Using the spin of an open shell in a 2-RDM bound: 7 electrons in 6 orbitals of the nitrate radical with its N–O4 bond stretched to 1.40 Å

The nitrate radical (NO₃, SMILES O=[N+]([O-])[O], with its heavy atoms numbered from the left), with its N–O4 bond stretched from 1.22 to 1.40 Å. It lies in the yz plane. Bond lengths in Å: O1–N, N–O3 1.22. We keep 7 electrons in 6 localized ROHF/cc-pVDZ orbitals of the doublet, and freeze the other 24. Filled in the mean field: 1 = σ(N–O4), 2 = px(O4), 3 = πx(O1–N). Half filled: 4 = py(O4). Empty: 5 = πx*(O1–N–O3), 6 = σ*(N–O4).

H = Σ h_pq E_pq + ½ Σ (pq|rs)(E_pq E_rs − δ_qr E_ps), where E_pq = a_p†a_q + b_p†b_q, and a and b annihilate up and down electrons. Our bounds are for this finite model, defined by these rounded integrals, with h_pq = h_qp, (pq|rs) = (qp|rs) = (rs|pq) and all others zero. All energies are in millihartree.
h11 = −4424, h22 = −3823, h33 = −2746, h44 = −3840, h55 = −2556, h66 = −3350, h14 = −19, h16 = 298, h23 = −62, h25 = −161, h35 = 200, h46 = −13
(11|11) = 812, (11|22) = 606, (11|33) = 362, (11|44) = 606, (11|55) = 457, (11|66) = 716, (22|22) = 771, (22|33) = 261, (22|44) = 712, (22|55) = 319, (22|66) = 577, (33|33) = 628, (33|44) = 261, (33|55) = 484, (33|66) = 375, (44|44) = 809, (44|55) = 312, (44|66) = 583, (55|55) = 540, (55|66) = 468, (66|66) = 690
(12|12) = 41, (13|13) = 7, (14|14) = 35, (15|15) = 21, (16|16) = 203, (23|23) = 4, (24|24) = 39, (25|25) = 28, (26|26) = 27, (34|34) = 1, (35|35) = 134, (36|36) = 7, (45|45) = 2, (46|46) = 29, (56|56) = 23
(11|16) = −3, (11|23) = 16, (11|25) = 19, (11|35) = −93, (22|16) = −157, (22|23) = −5, (22|25) = 92, (22|35) = −45, (33|14) = 10, (33|16) = 78, (33|23) = −10, (33|25) = −39, (33|35) = 99, (33|46) = 7, (44|16) = −170, (44|23) = −5, (44|25) = 83, (44|35) = −39, (55|16) = 108, (55|23) = 11, (55|25) = −41, (55|35) = −47, (66|16) = 3, (66|23) = 12, (66|25) = 20, (66|35) = −87
(12|13) = 8, (12|15) = −9, (12|26) = −26, (12|36) = 6, (12|56) = −16, (13|15) = −12, (13|26) = 2, (13|36) = 6, (13|56) = −11, (14|35) = 5, (14|46) = −28, (15|26) = −7, (15|36) = −10, (15|56) = 19, (16|23) = 14, (16|25) = −57, (16|35) = −37, (23|25) = −5, (23|35) = −21, (23|46) = −1, (24|34) = −1, (24|45) = 8, (25|35) = 3, (26|36) = 1, (26|56) = 2, (34|36) = 1, (34|56) = 1, (35|46) = 5, (36|56) = −11

How cheaply can we narrow the window on the energy E of the lowest doublet, and how much comes from its spin alone? The variational 2-RDM (two-electron reduced density matrix) lower bound, or bootstrap, is a semidefinite program. Its unknowns are the one- and two-body moments (expectation values), and it minimizes ⟨H⟩ under conditions that the true state meets. The moments that it finds, the minimizer, need not be those of any state. They can be taken real, and averaged over spin rotations and the changes of orbitals' signs that leave H unchanged. For an open shell, averaging over rotations makes the program smaller but the bound weaker. We start with the sum rules ⟨N⟩ = 7, ⟨E_pq N⟩ = 7⟨E_pq⟩ and ⟨S²⟩ = ¾, and with ⟨O†O⟩ ≥ 0 for every O that removes two electrons (the P condition), adds two (Q) or moves one (G). Our plan from the start is to take the state with Sz = S in place of the average over rotations. In the first step we compare that with some cheap conditions, and then we set a target for the gap. At each later step we try further conditions, going on to larger ones, up to a limit, if none gains much. We shortlist them by their results, and from that list keep the cheapest that meets the target, or else the cheapest that gains at least two thirds as much as the best.

For orbital 1, say, α1 = a1†a1, β1 = b1†b1, α1′ = 1 − α1, n1 = E11, m1 = 2 − n1, q1 = n1 − 1, S1 is its spin, and s1 and d1 project on single and double occupation. A configuration lists the number of electrons in each orbital. The upper bound comes from a truncated configuration-interaction (CI) trial state, here CISD (up to two electrons moved from 222100), at −15771.42. Its main configurations, with their weights rounded down, are 222100 95.8%, 220120 2.0%, 022102 0.92%, 112111 0.37%, 221110 0.28%, 122101 0.19%. We build several such states with the help of full CI, which is affordable here, and pick one with a small error. Full CI also guides the search, by showing how much is left to gain. Numbers are computed in floating point unless they are called proved. Proved bounds are rounded outwards. Unproved energies and gains can be off by 1 in their last digit, as we round them so that they add up. Working uses the printed numbers, an expectation value given without working uses the unrounded moments, and a 0 may be a small number rounded.

Step 1. P, Q and G give −15783.51, which leaves a gap of 12.09. We show a few of the moments, rounded, in units of 10⁻⁴. We mostly pick ones that differ a lot from the trial state's, or that a test below depends on.
moment | meaning | trial state | minimizer
d6 | σ*(N–O4) doubly occupied | 96 | 169
q4 | excess electrons in py(O4) | 0 | 659
s4 | py(O4) singly occupied | 9999 | 9335
S1·S6 | spin correlation of σ(N–O4) and σ*(N–O4) | −27 | −40
S2·S3 | spin correlation of px(O4) and πx(O1–N) | −1 | 51
S3·S4 | spin correlation of πx(O1–N) and py(O4) | −1 | 44
E61 | an electron from σ(N–O4) to σ*(N–O4) | −114 | −143
Against the trial state, the minimizer changes the terms of H that move no electrons by +21.0. Among the others, it saves most on moving an electron from σ(N–O4) to σ*(N–O4) (−6.8), then two electrons from σ(N–O4) and px(O4) to πx*(O1–N–O3) and σ*(N–O4) (−6.5), then a pair from πx(O1–N) to πx*(O1–N–O3) (−3.8).

In this step we search separately for inequalities that involve the total spin, and reserve up to two numbered tests for them, even if other kinds of test promise more. To find the other numbered tests, we scan thousands of simple inequalities and equations at the minimizer, and pick a few that it breaks, favouring short ones with a large estimated gain. For contrast, we sometimes add one that it meets.

(1) While πx(O1–N) holds one electron, the other orbitals have spin 0 or 1, to make ½ in all. Then S3·S = ½(S² + S3² − (S − S3)²) is ¾ or −¼. So S3·S ≤ ¾ s3.
⟨S3·S⟩ = ⟨¾ s3 + S1·S3 + S2·S3 + S3·S4 + S3·S5 + S3·S6⟩ = ¾(107) + (−31) + 51 + 44 + (−39) + 20 ≈ 125
⟨¾ s3 − S3·S⟩ = ¾(107) − 125 ≈ −45, which is impossible. The trial state gives 33. Mixing in 45/78 ≈ 58% of the trial state would repair it, so alone it can close at most that much of the gap.

(2) The spin of σ*(N–O4) can't pair fully with σ(N–O4) and πx*(O1–N–O3) at once. They have spin j ≤ 1, and its product with a spin ½ is at least −(j + 1)/2. So S6·(S1 + S5) ≥ −s6.
⟨s6 + S1·S6 + S5·S6⟩ = 33 + (−40) + (−15) = −22, which is impossible. The trial state gives 29. So alone it can close at most 22/51 ≈ 43% of the gap.

Erdahl's T2 condition is ⟨O†O + OO†⟩ ≥ 0 for any sum O of products of a creator followed by two annihilators. The three-body terms cancel.
(3) This tests the amplitude for moving an electron from σ(N–O4) to σ*(N–O4) with the T2 operators u = b6†a1a6 and v = b4†a4a6, writing (u,v) for ⟨u†v + vu†⟩.
(u,u) = ⟨α1α6β6′ + α1′α6′β6⟩ = ⟨α6 − α1′α6 + α1′β6 − α6β6⟩ = 185 − 174 + 147 − 169 = −11, which is already impossible
(v,v) = ⟨α4β4′α6 + α4′β4α6′⟩ = ⟨β4 − α4β4 + α4α6 − β4α6⟩ = 5330 − 662 + 109 − 124 = 4653
(u,v) = ⟨−a4†b6†b4a1⟩ = −421
For O = 15u + v, (O,O) = 225(−11) + 4653 + 30(−421) = −10452, which is impossible. The trial state gives 2899.

T1 is like T2, but for products of three annihilators. Braces limit O to some orbitals. Three sets in braces give the orbitals for each of O's three factors. Doublet or quartet limits O to that spin. We can ask that a few orbitals have a positive reduced density matrix, with only the electron numbers and spins that the other orbitals can complete. Its higher moments are new unknowns, shared with any other condition on those orbitals.
A condition's cost is its number of Lagrange multipliers: one for an equation or inequality, and r(r + 1)/2 for each spin block with r rows, which makes 2034 for P, Q and G. Its least eigenvalue is that of its matrix at the current minimizer, in the moments' units, with a row for each distinct product of operators. Its gain is the rise in the bound when we add it and solve again. A density matrix has a row for each allowed state. Higher moments are chosen to make the least eigenvalue as large as possible, even where kept conditions share them.
Instead of averaging over rotations, we can take the member |ψ⟩ of the multiplet with Sz = S. Its up and down moments are then separate unknowns, the sum rules say that N↑ − 4, N↓ − 3 and S₊ = Σ a_p†b_p annihilate it, and each block has one change in Sz instead of one spin.
To search for good orbitals for a type of condition, we estimate the gains of many choices, solve with up to three of the most promising, and list the best. Other candidates may just take the orbitals of a numbered test. In all we solve with 14 conditions, and list 10.
condition | cost | least eigenvalue | gain
(2) alone | 1 | – | 0.12
(1) alone | 1 | – | 0.09
(1) for every choice of orbitals | 6 | – | 0.10
(2) for every choice of orbitals | 60 | – | 0.22
(3) for every choice of orbitals | 120 | – | 0.98
quartet T1 | 210 | −33 | 0.75
T2 on {1,4,6} | 423 | −82 | 1.81
density matrix of {1,4,5,6} | 846 | −2.0 | 4.57
T2 on {1,2,5,6}†{3,5}{1,2,3,5} | 1386 | −81 | 2.88
P, Q and G for Sz = S | 5772 | – | 5.32
Taking Sz = S gains most in this table, but we put a low cap on the others' cost. Adding all of T1 instead would gain 6.61 at a cost of 2695. As planned, we take Sz = S from now on, and the gap falls to 6.77. We set a target of 2.

Step 2.
moment | meaning | trial state | minimizer
s4 | py(O4) singly occupied | 9999 | 9690
α2 − β2 | spin density of px(O4) | 20 | 264
α4 − β4 | spin density of py(O4) | 9963 | 9623
E41E64 | electrons from σ(N–O4) to py(O4) and from py(O4) to σ*(N–O4) | 639 | 791
E61E52 | electrons from σ(N–O4) to σ*(N–O4) and from px(O4) to πx*(O1–N–O3) | 1173 | 1569

(4) This tests the amplitude for moving an electron from σ(N–O4) to σ*(N–O4) with the T2 operators u = a1†b1b6, v = a4†b1b4 and w = a3†b1b5.
(u,u) = ⟨α1′β1β6 + α1β1′β6′⟩ = ⟨β1′ − α1′β1′ + α1′β6 − β1′β6⟩ = 152 − 109 + 111 − 147 = 7
(v,v) = ⟨β1α4′β4 + β1′α4β4′⟩ = ⟨β4 + β1′α4 − β1′β4 − α4β4⟩ = 342 + 133 − 77 − 309 = 89
(w,w) = ⟨β1α3′β5 + β1′α3β5′⟩ = ⟨β1′ − β1′α3′ − β1′β5 + α3′β5⟩ = 152 − 43 − 54 + 243 = 298
(u,v) = ⟨−a4†b6†b4a1⟩ = −45
(u,w) = ⟨−a3†b6†b5a1⟩ = −55
(v,w) = ⟨−a4†b5†b4a3⟩ = −12
For O = 5u + 2v + w, (O,O) = 25(7) + 4(89) + 298 + 20(−45) + 10(−55) + 4(−12) = −669, which is impossible. The trial state gives 259.

(5) In a doublet, the spins of σ(N–O4) and σ*(N–O4) are correlated equally along every axis, since 3 S1z S6z − S1·S6 has spin 2, which can't couple ½ to ½.
⟨3 S1z S6z − S1·S6⟩ = ⟨−½ α1′α6 + ½ β1′α6 + ½ α1′β6 + a1†b6†b1a6 − ½ β1′β6⟩ = −½(157) + ½(126) + ½(111) + 25 − ½(147) = −8.5, which is impossible.

(6) An orbital that is empty or doubly occupied acts as a spin ½ (Anderson's pseudospin), which adding a pair flips. W = ¼[(n1 − 1)(n2 − 1) + (E12² + E21²)] is a product of the pseudospins of σ(N–O4) and px(O4). It is ¼ or −¾ if neither is singly occupied, and otherwise 0. So W ≤ ¼(1 − s2).
⟨¼(1 − s2) − W⟩ = ⟨¼ α1′ + ¼ β1′ − ¼ α1′α2′ − ¼ β1′α2′ − ¼ α1′β2′ − ¼ β1′β2′ + ½ α2′β2′ − a2†b2†b1a1⟩ = ¼(157) + ¼(152) − ¼(16) − ¼(30) − ¼(41) − ¼(45) + ½(32) − 47 = 13.25, so it holds. The trial state gives 38.

Spin-resolved P, Q and G count only the part of O|ψ⟩ whose spin equals its Sz = M ≥ 0. With O′ = [S₊, O] and O″ = [S₊, O′], its squared norm is ⟨O†O⟩ − ⟨O′†O′⟩/(2M + 2) + ⟨O″†O″⟩/(2(2M + 2)(2M + 3)). The quadrupole sum rules say that all two-body operators of spin 2 have zero expectation in a doublet. A triangle inequality says that the probabilities of an occupation pattern on three spin orbitals and of its opposite have a nonnegative sum.
We solve with 16 conditions, and list 12.
condition | cost | least eigenvalue | gain
(4) with any coefficients | 6 | −23 | 0.30
density matrix of {1,2} | 26 | – | 0.00
T1 on {2,3,5} | 92 | −27 | 0.53
T2 on {1,5} | 116 | −2.2 | 0.00
quadrupole sum rules | 120 | – | 0.59
T2 on {1,6}†{3}{2,3,5} | 230 | −42 | 0.53
spin-resolved Q | 786 | −34 | 0.21
spin-resolved P | 786 | −13 | 0.00
T2 on {1,3,4}†{1}{4,5,6} | 846 | −25 | 0.44
all triangle inequalities | 880 | −18 | 0.14
T1 on {1,2,3}{3,5,6}{3,5,6} | 1048 | −55 | 1.80
spin-resolved G | 3294 | −31 | 0.74
We keep T1 on {1,2,3}{3,5,6}{3,5,6}, and the gap falls to 4.97.

Step 3.
moment | meaning | trial state | minimizer
s4 | py(O4) singly occupied | 9999 | 9758
m2n6 | holes in px(O4) times electrons in σ*(N–O4) | 52 | 171
α2 − β2 | spin density of px(O4) | 20 | 185
α4 − β4 | spin density of py(O4) | 9963 | 9693
E61E52 | electrons from σ(N–O4) to σ*(N–O4) and from px(O4) to πx*(O1–N–O3) | 1173 | 1466

(7) X = β1′ + α2′ − β6 takes integer values, so X(X − 1) ≥ 0.
⟨½X(X − 1)⟩ = ⟨β6 + β1′α2′ − β1′β6 − α2′β6⟩ = 145 + 25 − 144 − 35 = −9, which is impossible. The trial state gives 2.1. So alone it can close at most 9/11.1 ≈ 81% of the gap.

T2′ extends T2 by letting each of its two squares add its own single annihilators, on any of the same orbitals, to O.
We solve with 20 conditions, and list 12. From a long list like this one we also drop some at random, but never the best of all.
condition | cost | least eigenvalue | gain
(7) alone | 1 | – | 0.06
T1 on {6}{1,2}{1,2} | 32 | −18 | 0.22
quadrupole sum rules | 120 | – | 0.35
density matrix of {1,2,6} | 218 | – | 0.36
T1 on {1,2,4,6} | 620 | −19 | 0.42
spin-resolved Q | 786 | −14 | 0.12
spin-resolved P | 786 | −11 | 0.01
T2 on {4,5,6}†{6}{1,3,4,6} | 1020 | −25 | 0.39
T2′ on {1,2,6} | 1896 | −13 | 0.27
T2 on {1,2,3,5}†{1,4}{2,6} | 2624 | −27 | 0.20
T1 on {1,2,3,5,6} | 2660 | −25 | 1.37
spin-resolved G | 3294 | −37 | 0.40
We keep T1 on {1,2,3,5,6}, and the gap falls to 3.60.

Step 4.
moment | meaning | trial state | minimizer
q4 | excess electrons in py(O4) | 0 | 172
s4 | py(O4) singly occupied | 9999 | 9823
α2 − β2 | spin density of px(O4) | 20 | 148
α4 − β4 | spin density of py(O4) | 9963 | 9765
E61E52 | electrons from σ(N–O4) to σ*(N–O4) and from px(O4) to πx*(O1–N–O3) | 1173 | 1387
Against the trial state, the minimizer changes the terms of H that move no electrons by +8.4. Among the others, it saves most on moving two electrons from σ(N–O4) and px(O4) to πx*(O1–N–O3) and σ*(N–O4) (−2.3), then a pair from σ(N–O4) to σ*(N–O4) (−2.1), then a pair from πx(O1–N) to πx*(O1–N–O3) (−1.9).

(8) In a doublet, the spins of px(O4) and πx*(O1–N–O3) are correlated equally along every axis, since 3 S2z S5z − S2·S5 has spin 2, which can't couple ½ to ½.
⟨3 S2z S5z − S2·S5⟩ = ⟨−½ α2′α5 + ½ β2′α5 + ½ α2′β5 + a2†b5†b2a5 − ½ β2′β5⟩ = −½(36) + ½(54) + ½(6) + 28 − ½(92) = −6, which is impossible.

We solve with 21 conditions, and list 12.
condition | cost | least eigenvalue | gain
quadrupole sum rules | 120 | – | 0.27
T1 on {3,5}{1,4,6}{1,4,6} | 642 | −25 | 0.21
spin-resolved Q | 786 | −12 | 0.07
spin-resolved P | 786 | −24 | 0.00
T1 on {1,3,4,5,6} | 2660 | −25 | 0.25
spin-resolved G | 3294 | −21 | 0.25
T2 on {1,4,5,6}†{1,6}{1,4,5,6} | 5112 | −17 | 0.18
T1 on {4,5,6}{1,2,5,6}{1,3,4,5,6} | 5930 | −38 | 0.34
T2′ on {1,3,4}†{1,3}{1,4,5,6} | 6314 | −14 | 0.26
all of T1 | 8610 | −46 | 0.77
T2 on {1,4,6}†{1,3,4,5,6}{1,3,4,5,6} | 12060 | −15 | 0.25
T2 on {1,4,5,6}†{1,3,6}{1,4,5,6} | 14904 | −25 | 0.47
We keep all of T1, and the gap falls to 2.83.

Step 5.
moment | meaning | trial state | minimizer
q4 | excess electrons in py(O4) | 0 | 136
α2 − β2 | spin density of px(O4) | 20 | 111
α4 − β4 | spin density of py(O4) | 9963 | 9815
E41E64 | electrons from σ(N–O4) to py(O4) and from py(O4) to σ*(N–O4) | 639 | 718
E61E52 | electrons from σ(N–O4) to σ*(N–O4) and from px(O4) to πx*(O1–N–O3) | 1173 | 1357

(9) This tests the amplitude for moving an electron from σ(N–O4) to σ*(N–O4) with the T2 operators u = a1†b1b6, v = a4†b1b4, w = a3†b1b5 and x = a2†b1b5.
(u,u) = ⟨α1′β1β6 + α1β1′β6′⟩ = ⟨β1′ − α1′β1′ + α1′β6 − β1′β6⟩ = 142 − 100 + 103 − 130 = 15
(v,v) = ⟨β1α4′β4 + β1′α4β4′⟩ = ⟨β4 + β1′α4 − β1′β4 − α4β4⟩ = 161 + 126 − 54 − 136 = 97
(w,w) = ⟨β1α3′β5 + β1′α3β5′⟩ = ⟨β1′ − β1′α3′ − β1′β5 + α3′β5⟩ = 142 − 13 − 18 + 226 = 337
(x,x) = ⟨β1α2′β5 + β1′α2β5′⟩ = ⟨β1′ − β1′α2′ − β1′β5 + α2′β5⟩ = 142 − 17 − 18 + 6 = 113
(u,v) = ⟨−a4†b6†b4a1⟩ = −41
(u,w) = ⟨−a3†b6†b5a1⟩ = −39
(u,x) = ⟨−a2†b6†b5a1⟩ = −7
(v,w) = ⟨−a4†b5†b4a3⟩ = −4
(v,x) = ⟨−a4†b5†b4a2⟩ = 9
(w,x) = ⟨a3†a2β1′ − a3†a2β5⟩ = −4 − 14 = −18
For O = 16u + 6v + 2w + x, (O,O) = 256(15) + 36(97) + 4(337) + 113 + 192(−41) + 64(−39) + 32(−7) + 24(−4) + 12(9) + 4(−18) = −1859, which is impossible. The trial state gives 1400.

(10) In a doublet, the spins of px(O4) and py(O4) are correlated equally along every axis, since S2·S4 − 3 S2z S4z has spin 2, which can't couple ½ to ½.
⟨S2·S4 − 3 S2z S4z⟩ = ⟨½ α2′α4 − ½ β2′α4 − ½ α2′β4 − a2†b4†b2a4 + ½ β2′β4⟩ = ½(38) − ½(140) − ½(30) − (−3) + ½(114) = −6, which is impossible.

We solve with 13 conditions, and list 12.
condition | cost | least eigenvalue | gain
(9) with any coefficients | 10 | −6.0 | 0.09
quadrupole sum rules | 120 | – | 0.15
spin-resolved P | 786 | −1.8 | 0.01
spin-resolved Q | 786 | −2.3 | 0.02
T2 on {1,2,3,4}†{1}{4,5,6} | 1488 | −6.0 | 0.11
spin-resolved G | 3294 | −6.1 | 0.08
T2 on {1,4,5,6}†{1,6}{1,3,4,6} | 5112 | −5.9 | 0.09
T2 on {1,4,5,6} | 8432 | −4.1 | 0.06
T2 on {1,4,5,6}†{1,3,6}{1,4,5,6} | 14904 | −6.7 | 0.16
T2 on {1,2,3,5,6} | 33350 | −32 | 0.87
T2 on {1,2,3,4,5,6}†{1,3,5}{1,2,3,5,6} | 35550 | −26 | 0.76
T2′ on {1,2,4,5,6} | 36960 | −23 | 0.81
We keep T2 on {1,2,3,5,6}, and the gap falls to 1.96.

That meets the target. All three spin-resolved conditions and the quadrupole sum rules, in place of our additions, would leave 5.62. Leaving out each addition in turn would lose 0.00, 0.00, 0.28 and 0.87. So T1 on {1,2,3,5,6}, the costliest that the target can spare, could now be dropped, which would save 2660 and leave a gap of 1.96. For comparison, P, Q and G for Sz = S would leave 2.83 with all of T1 at a cost of 8610, or 1.39 with all of T2′ at a cost of 109632.

For the conditions that we kept, the Lagrange multipliers write H as a constant plus terms with nonnegative expectation values (a sum-of-squares certificate, too long to print). Rounding them and the trial state, checking in exact arithmetic and rounding the result outwards proves −15773.39 ≤ E ≤ −15771.42.
Evaluating the certificate in the trial state shows where the remaining gap is, rounded so as to add up: 0.22 in Q, 0.91 in G, 0.23 in all of T1 and 0.60 in T2 on {1,2,3,5,6}. The other conditions have under 0.01 each. Full CI gives −15772.75, so 1.33 of the gap is the trial state's own error.